Deep tunnelling of CD₃ in 3-acetylpyrrole

The CD₃ group of 3-acetylpyrrole (SMILES CC(=O)c1cc[nH]c1), with the dihedral O–C–C–C(also bonded to H and N) near 0°, turns about its C–C bond. In cm⁻¹, on 2π-periodic functions,

H = −2.7 d²/dφ² + V, V = 372(1 − cos 3φ)/2 − 7(1 − cos 6φ)/2.

V was fitted to MP2/def2-TZVP energies along a relaxed scan, and F = 2.7 comes from the reduced moment of inertia; the rounded numbers define H.

The ground state, of energy E₀, has period 2π/3. The lowest level whose state gains a phase exp(2πi/3) over that angle lies higher by δ. Bound δ without subtracting two energies. All claims are about this model, not about experiment.

Bounds on E₀, δ and the integrals M and R are rounded outwards (lower ones down, upper ones up), but the tabulated q± and ψ± to the nearest. Ratios, percentages and bounds on δ come from the printed numbers.

Put θ = 3φ, let ψ be the ground state, and write M = ∫ψ² dθ and R = ∫ψ⁻² dθ over one period. Write the other state as fψ, with f(θ + 2π) = exp(2πi/3)f(θ). Then δ = min 24.3∫ψ²|f′|²/∫ψ²|f|². Over any period f changes by √3|f|, so by Cauchy–Schwarz 3|f|² ≤ R∫ψ²|f′|², and δ ≥ 72.9/(MR). Since 4·7 < 372, V rises all the way from θ = 0 to π, and ψ falls. Now try f = 1 + (exp(2πi/3) − 1)t, with t(θ) = R⁻¹∫₀^θ ψ⁻². It has |f|² = 1 − 3t(1 − t), and ψ²t ≤ θ/R up to π, so ∫ψ²|f|² ≥ M − 3π²/R and δ ≤ 72.9/(MR − 3π²).

A rough E₀ is enough. With c = cos θ, exp(1.76c) has local energy 103.7283 − 143.232c + 82.27168c² ≥ 41.3, which is Barta's lower bound. The state cos^6(θ/2) has ⟨c⟩ = 6/7 and energy 24.3·6²/44 + 372/14 − 7·13/(7·8) ≈ 19.88 + 26.57 − 1.63. So 41.3 ≤ E₀ ≤ 44.9.

Start at the barrier top with ψ = 1, ψ′ = 0, and follow ψ″ = qψ, q = (V − E₀)/24.3, into the well. By Sturm's comparison a larger q makes ψ larger. On 4 steps of 45°, use q₊ = (max V − 41.3)/24.3 or q₋ = (min V − 44.9)/24.3, with values of ψ± at each step's end:

θ | V | q₋ | q₊ | ψ₋ | ψ₊
180° to 135° | 372.0 to 314.0 | 11.07 | 13.61 | 6.86 | 9.09
135° to 90° | 314.0 to 179.0 | 5.519 | 11.22 | 51.9 | 132
90° to 45° | 179.0 to 51.0 | 0.2501 | 5.667 | 155 | 1030
45° to 0° | 51.0 to 0.0 | −1.848 | 0.3983 | held | 3180

The first entries are cosh(3.328π/4) and cosh(3.689π/4). ψ₋ is held constant from the step on which it would turn down, since the true ψ keeps rising. Integrating exactly, M ≤ 2∫ψ₊² ≤ 7700000 and R ≤ 2∫ψ₋⁻² ≤ 0.603, which already proves δ ≥ 1.57×10⁻⁵ cm⁻¹. The table refines the steps, and its starred rows use 44.479 ≤ E₀ ≤ 44.482, from 9 plane waves and a Schur complement.

steps | M | R | δ | upper/lower | time
4 | [56600, 7700000] | [0.542, 0.603] | [1.57×10⁻⁵, 0.00238] | 150 | <1 ms
20 | [535000, 1580000] | [0.5439, 0.5512] | [8.37×10⁻⁵, 0.000251] | 3.0 | 2 ms
100 | [782000, 1110000] | [0.5449, 0.5488] | [0.000119, 0.000172] | 1.45 | 9 ms
500 | [842000, 1030000] | [0.5452, 0.5485] | [0.000129, 0.000159] | 1.23 | 40 ms
2500 | [854000, 1020000] | [0.5452, 0.5484] | [0.000130, 0.000157] | 1.21 | 200 ms
2500* | [870900, 877500] | [0.547973, 0.548006] | [0.0001515, 0.0001528] | 1.0086 | 200 ms
20000* | [873720, 874660] | [0.5479865, 0.5479929] | [0.00015209, 0.00015227] | 1.0012 | 1.3 s

At 2500 steps the rough E₀ accounts for 96% of ln(upper/lower). In the end E₀ is known to 0.003 cm⁻¹ and δ to 1.8×10⁻⁷, or 0.12% of itself; subtraction would need both levels to 9 digits (uncertified, it gives 0.00015218). Half a tunnelling period of the CD₃ group in 3-acetylpyrrole is about 1.1×10⁻⁷ s. Mathieu's deep-well formula 145.8·√(2/π)·s^(3/4)·exp(−4√s), with s = 372/24.3 ≈ 15.3086 and the term −7(1 − cos 6φ)/2 ignored, gives 0.000144, or 0.947 times the lower bound.

Gaps and ratios use the printed bounds unless stated. Intermediate decimals and uncertified values are each rounded from full precision. The final bounds are the row with 20000 steps, and the worked staircase is the first row.